Where Temple's bound loses for ¹Σ⁺, ³Σ⁺ and ³Π in BH₂⁵⁺ (line, R = 0.6 bohr)

Two electrons move in the continuum around fixed nuclei: B, H(1) and H(2) lie on a line in that order, with spacing R, where R = 0.6. In atomic units Ĥ = h₁ + h₂ + 1/r₁₂, with h = −∇²/2 − 5/r_B − 1/r_H(1) − 1/r_H(2). Energies omit the nuclear repulsion, 1/0.6 + 5/0.6 + 5/1.2 ≈ 14.167. The point group is C∞v, of whose rotations about the z axis only multiples of 45° are used to sort the states. In each of the sectors ¹Σ⁺ (totally symmetric), ³Σ⁺ and ³Π (transforming like x), the levels are E₀ ≤ E₁ ≤ …, with each multiplet counted once. How is a trial function's residual spread over kinetic energy, and what does weighting it gain?

Bounds are rounded outwards (lower ones and ρ down, upper ones up), and gaps and percentages come from the printed numbers. Gaps, w and w·m are rounded up, and shares of ‖r‖² down.

Certified lower bounds on the levels of h include −15.030 (1σ), −6.360 (2σ), −4.972 (1π), −4.506 (3σ), −3.173 (4σ), −2.741 (2π) and −2.370 (3π). Their sums bound the levels of Ĥ, as the repulsion is positive. Bazley's projection, 1/r₁₂ ≥ (Q r₁₂ Q)⁻¹ with Q spanned by the pairs of 44 orbitals, restores part of it:

sector | some low configurations without repulsion | Bazley's E₀ ≥ | Bazley's E₁ ≥
¹Σ⁺ | (1σ)² −30.060, 1σ 2σ −21.390, 1σ 3σ −19.536 | −27.288 | −20.035
³Σ⁺ | 1σ 2σ −21.390, 1σ 3σ −19.536, 1σ 4σ −18.203 | −20.231 | −18.520
³Π | 1σ 1π −20.002, 1σ 2π −17.771, 1σ 3π −17.400 | −18.838 | −17.084

For a normalized ψ of K symmetrized correlated Gaussians, λ = ⟨Ĥ⟩ is an upper bound and r = (Ĥ − λ)ψ is the residual. If λ < ρ ≤ E₁, then (Ĥ − E₀)(Ĥ − ρ) ≥ 0, which gives Temple's E₀ ≥ λ − ‖r‖²/(ρ − λ). Even with half its kinetic energy, h is certified to stay above −29. So with T the electrons' kinetic energy and any s > 0, Ĥ + c ≥ (T + s)/2 for c = 58 + s/2. Dividing the product by Ĥ + c discounts the residual's short wavelengths, and gives the weighted bound E₀ ≥ λ − μ(ρ + c)/(ρ − λ) for a certified μ ≥ 2⟨r|(T + s)⁻¹|r⟩. Both norms are rounded up far enough to cover the rounding of λ.

Both norms come from m(t) = ⟨r|exp(−tT)|r⟩, in which kinetic energies above about 1/t are damped: ‖r‖² = m(0), and μ must be at least 2∫exp(−st)m(t)dt over t > 0. That integrand is convex, so trapezoids overestimate it, and any μ ≥ Σ w·m will do. The weight w is exp(−st) times the lengths of the intervals beside t, with 2/s for the unbounded one. Each sector's first table has m for several bases, and that sum for the largest, all rounded up. Its second compares some smaller bases' gaps with their error, estimated by the height δ of their λ above the best one.

¹Σ⁺ has ρ = −20.035, s = 20 and c = 68:

t | m, K = 8 | m, K = 32 | m, K = 128 | w | w·m
0 | 103 | 20.4 | 3.61 | 2.00×10⁻⁷ | 7.22×10⁻⁷
2×10⁻⁷ | not computed | not computed | 0.317 | 1.00×10⁻⁶ | 3.17×10⁻⁷
1×10⁻⁶ | not computed | not computed | 0.0740 | 4.80×10⁻⁶ | 3.56×10⁻⁷
5×10⁻⁶ | not computed | 2.67 | 0.0189 | 1.90×10⁻⁵ | 3.60×10⁻⁷
2×10⁻⁵ | 49.4 | 0.970 | 0.00611 | 9.50×10⁻⁵ | 5.81×10⁻⁷
0.0001 | 20.2 | 0.384 | 0.00177 | 0.000480 | 8.50×10⁻⁷
0.0005 | 6.37 | 0.113 | 0.000403 | 0.00189 | 7.62×10⁻⁷
0.002 | 2.07 | 0.0311 | 0.000106 | 0.00913 | 9.68×10⁻⁷
0.01 | 0.364 | 0.00540 | 1.93×10⁻⁵ | 0.0393 | 7.59×10⁻⁷
0.05 | 0.0576 | 0.000519 | 1.95×10⁻⁶ | 0.0516 | 1.01×10⁻⁷

The sum is at most 5.78×10⁻⁶. With μ = 5.78×10⁻⁶ and λ = −27.0927252 the gap is 5.78×10⁻⁶·47.965/7.0577252 ≤ 0.0000393, against Temple's 3.61/7.0577252 ≤ 0.512. So E₀ ∈ [−27.0927645, −27.0927252].

K | λ | δ | ‖r‖² | μ | Temple gap/δ | weighted gap/δ
2 | −26.550 | 0.543 | 299 | 1.11 | 85 | 15
4 | −26.938 | 0.155 | 206 | 0.311 | 193 | 14
8 | −27.063 | 0.0297 | 103 | 0.0647 | 493 | 15
16 | −27.0880 | 0.00473 | 48.3 | 0.0113 | 1448 | 16
32 | −27.09227 | 0.000455 | 20.4 | 0.00117 | 6353 | 17

³Σ⁺ has ρ = −18.52, s = 20 and c = 68:

t | m, K = 16 | m, K = 64 | m, K = 256 | w | w·m
0 | 58.7 | 11.7 | 2.35 | 2.00×10⁻⁷ | 4.70×10⁻⁷
2×10⁻⁷ | not computed | not computed | 0.242 | 1.00×10⁻⁶ | 2.42×10⁻⁷
1×10⁻⁶ | not computed | not computed | 0.0586 | 4.80×10⁻⁶ | 2.82×10⁻⁷
5×10⁻⁶ | not computed | 1.73 | 0.0162 | 1.90×10⁻⁵ | 3.08×10⁻⁷
2×10⁻⁵ | not computed | 0.704 | 0.00529 | 9.50×10⁻⁵ | 5.03×10⁻⁷
0.0001 | 10.9 | 0.211 | 0.00195 | 0.000480 | 9.36×10⁻⁷
0.0005 | 3.75 | 0.0588 | 0.000711 | 0.00189 | 1.35×10⁻⁶
0.002 | 1.39 | 0.0179 | 0.000245 | 0.00913 | 2.24×10⁻⁶
0.01 | 0.300 | 0.00401 | 5.21×10⁻⁵ | 0.0393 | 2.05×10⁻⁶
0.05 | 0.0352 | 0.000458 | 6.36×10⁻⁶ | 0.0516 | 3.29×10⁻⁷

The sum is at most 8.71×10⁻⁶. With μ = 8.71×10⁻⁶ and λ = −20.219600 the gap is 8.71×10⁻⁶·49.48/1.699600 ≤ 0.000254, against Temple's 2.35/1.699600 ≤ 1.39. So E₀ ∈ [−20.219854, −20.219600].

K | λ | δ | ‖r‖² | μ | Temple gap/δ | weighted gap/δ
2 | −19.543 | 0.677 | 194 | 0.905 | 280 | 65
4 | −19.931 | 0.289 | 136 | 0.316 | 334 | 38
8 | −20.124 | 0.0956 | 104 | 0.164 | 678 | 53
16 | −20.198 | 0.0216 | 58.7 | 0.0446 | 1620 | 61

³Π has ρ = −17.084, s = 20 and c = 68 (its Gaussians also reach ³Φ, which Bazley's bound puts above −16.240):

t | m, K = 16 | m, K = 64 | m, K = 256 | w | w·m
0 | 33.9 | 6.64 | 3.05 | 1.00×10⁻⁶ | 3.05×10⁻⁶
1×10⁻⁶ | not computed | not computed | 0.112 | 5.00×10⁻⁶ | 5.60×10⁻⁷
5×10⁻⁶ | not computed | 0.444 | 0.0387 | 1.90×10⁻⁵ | 7.36×10⁻⁷
2×10⁻⁵ | 8.78 | 0.195 | 0.0175 | 9.50×10⁻⁵ | 1.67×10⁻⁶
0.0001 | 2.42 | 0.0654 | 0.00682 | 0.000480 | 3.28×10⁻⁶
0.0005 | 0.789 | 0.0206 | 0.00261 | 0.00189 | 4.94×10⁻⁶
0.002 | 0.308 | 0.00772 | 0.00113 | 0.00913 | 1.04×10⁻⁵
0.01 | 0.0818 | 0.00180 | 0.000319 | 0.0393 | 1.26×10⁻⁵
0.05 | 0.0132 | 0.000274 | 4.60×10⁻⁵ | 0.0516 | 2.38×10⁻⁶

The sum is at most 3.97×10⁻⁵. With μ = 3.97×10⁻⁵ and λ = −18.82482 the gap is 3.97×10⁻⁵·50.916/1.74082 ≤ 0.00117, against Temple's 3.05/1.74082 ≤ 1.76. So E₀ ∈ [−18.82599, −18.82482].

K | λ | δ | ‖r‖² | μ | Temple gap/δ | weighted gap/δ
2 | −18.291 | 0.534 | 174 | 0.801 | 270 | 63
4 | −18.680 | 0.145 | 126 | 0.237 | 544 | 52
8 | −18.788 | 0.0368 | 67.7 | 0.0537 | 1080 | 44

At most 2.72 m(t) of ‖r‖² can lie at kinetic energies T < 1/t, so the rest lies higher. That share is shown for the largest basis, using a lower bound on its ‖r‖². The table also gives the factors by which the error and the two norms fall as K grows, and the enclosure's width relative to the ionization energy (the ion's ground energy, from a separate trial function, less this level's upper bound: −15.029 + 27.092 = 12.063 for ¹Σ⁺, −15.029 + 20.219 = 5.190 for ³Σ⁺, −15.029 + 18.824 = 3.795 for ³Π).

sector | share of ‖r‖² | K | δ falls by | μ by | ‖r‖² by | width | seconds for the largest basis
¹Σ⁺ | 1 − 2.72·0.317/3.59 ≥ 75% at T > 5000000 | 8 → 32 | 65 | 55 | 5.0 | 0.00033% | 8.2
³Σ⁺ | 1 − 2.72·0.242/2.34 ≥ 71% at T > 5000000 | 4 → 16 | 13 | 7.1 | 2.3 | 0.0049% | 29
³Π | 1 − 2.72·0.112/3.03 ≥ 89% at T > 1000000 | 2 → 8 | 15 | 15 | 2.6 | 0.031% | 33